9 + 2 unequal charges on the sphere S² with the inverse-cube repulsion 1/r³

11 classical particles lie on the unit sphere in ℝ³: 9 of kind A with charge q = 1 and 2 of kind B with charge q = 6. A pair at chord distance r has the energy qq′ times 1/r³. Enclose the lowest total energy E₀.

Bounds are rounded outwards (lower ones down, upper ones up). Unless stated otherwise, gaps come from the printed bounds, and shares of the gap are rounded so that they add up.

With t = x·y = 1 − r²/2, two unit charges have f(t) = 1/(2 − 2t)^(3/2). The zonal polynomials of S² are P₁ = t, P₂ = (3t² − 1)/2, P₃ = (5t³ − 3t)/2, P₄ = (35t⁴ − 30t² + 3)/8, … By the addition theorem, Σ_ij z_i z_j P_k(t_ij) ≥ 0 for any weights z.

First take z = q. Then any h = Σ c_k P_k ≤ f with c₁, c₂, … ≥ 0 gives E₀ ≥ [441c₀ − 81h(1)]/2, as Σq = 21 and Σq² = 81. That is the Delsarte–Yudin problem for M = 49/9 ≈ 5.444 equal particles. If their low multipoles vanished, a particle's partners would have Σ t^j = M⟨t^j⟩ − 1, with the uniform average ⟨t^j⟩, that is −1, 0.8148, −1, … The best h of degree m touches f at the nodes t of their Gauss or Radau rule, with weights w, and proves 40.5 Σ w f. The table uses the unrounded t and w.
m | t (w) | f(t) | lower bound
1 | −9/40 (4.44) | 0.2608 | 46.9
2 | −1 (0.8), −0.054 (3.64) | 0.1250, 0.3268 | 52.2

A single h touches f at the same t for all pairs, whatever their charges. Instead give pairs of the kinds a and b their own h_ab = c_ab + Σ G_k[a, b] P_k ≤ f. If the matrices G_k are positive semidefinite, each multipole term T_k = ½ Σ_ij q_i q_j G_k[a_i, a_j] P_k(t_ij) is nonnegative, and E is a constant plus Σ_pairs qq′(f − h_ab) + Σ T_k. A certificate of degree 4, checked in interval arithmetic, is
h_AA = 0.83089 + 1.4889 P₁ + 1.2995 P₂ + 0.7863 P₃ + 0.2697 P₄
h_AB = 0.554 + 0.7391 P₁ + 0.3947 P₂ + 0.1074 P₃ − 0.022 P₄
h_BB = 0.38489 + 0.3669 P₁ + 0.1199 P₂ + 0.0147 P₃ + 0.0018 P₄
The G_k pass an exact positivity test, with determinants 8.6×10⁻⁶, 2.2×10⁻⁵, 2.4×10⁻⁵, 1.5×10⁻⁶. The constant is qq′c_ab for each pair, less ½q² Σ_k G_k[a, a] for each particle:
E₀ ≥ 36 × 0.83089 + 108 × 0.554 + 36 × 0.38489 − 4.5 × 3.8444 − 36 × 0.5033 = 68.18148.

Semidefinite programs give the best certificates. The middle columns are the dual optimum's nearest shell with at least 0.05 partners, as t (partners), and are uncertified.
degree | A around A | A around B | B around B | lower bound | seconds
1 | 0.043 (8) | −0.195 (9) | −0.491 (1) | 49.8 | 0.06
2 | 0.347 (5.2) | 0.008 (8.93) | −1 (1) | 60.19 | 0.1
4 | 0.551 (3.61) | 0.151 (6.27) | −0.46 (0.53) | 68.187 | 0.2
5 | 0.558 (3.2) | 0.198 (6.05) | −0.87 (1) | 68.932 | 0.3
9 | 0.555 (3.21) | 0.205 (5.94) | −0.885 (1) | 68.968 | 0.4
16 | 0.555 (3.21) | 0.206 (5.93) | −0.885 (1) | 68.971 | 0.8

The best of 800 numerical descents (point group Cs) has its nearest pairs in these ranges (up to four in a row).
pairs | t (partners) | energy of all such pairs
A around A | 0.63 to 0.45 (3.11), −0.03 (0.44), −0.19 to −0.23 (1.11), −0.35 (0.44) | 21.8800
A around B | 0.26 to 0.19 (5), 0.11 (0.5), −0.13 (1), −0.5 (1) | 42.7214
B around B | −0.88 (1) | 4.9297
So 68.971 ≤ E₀ ≤ 69.532. Relative to the upper bound, the gap is 25% with a single h of degree 2, and with matrices 28% at degree 1, 13% at 2, 1.9% at 4, 0.86% at 5, 0.81% at 9 and 0.81% at 16.

From unrounded values, the last gap comes from T₄ (28%), f − h on AA pairs (24%), f − h on AB pairs (17%), T₅ (9%) and other terms, each no larger (22% in all). In the degree-16 certificate, the top eigenvectors of G₁, G₂, …, times the charges, weight a B 2.85, 1.76, 0.67, −0.42, −1.38 times as much as an A, against the charge ratio 6.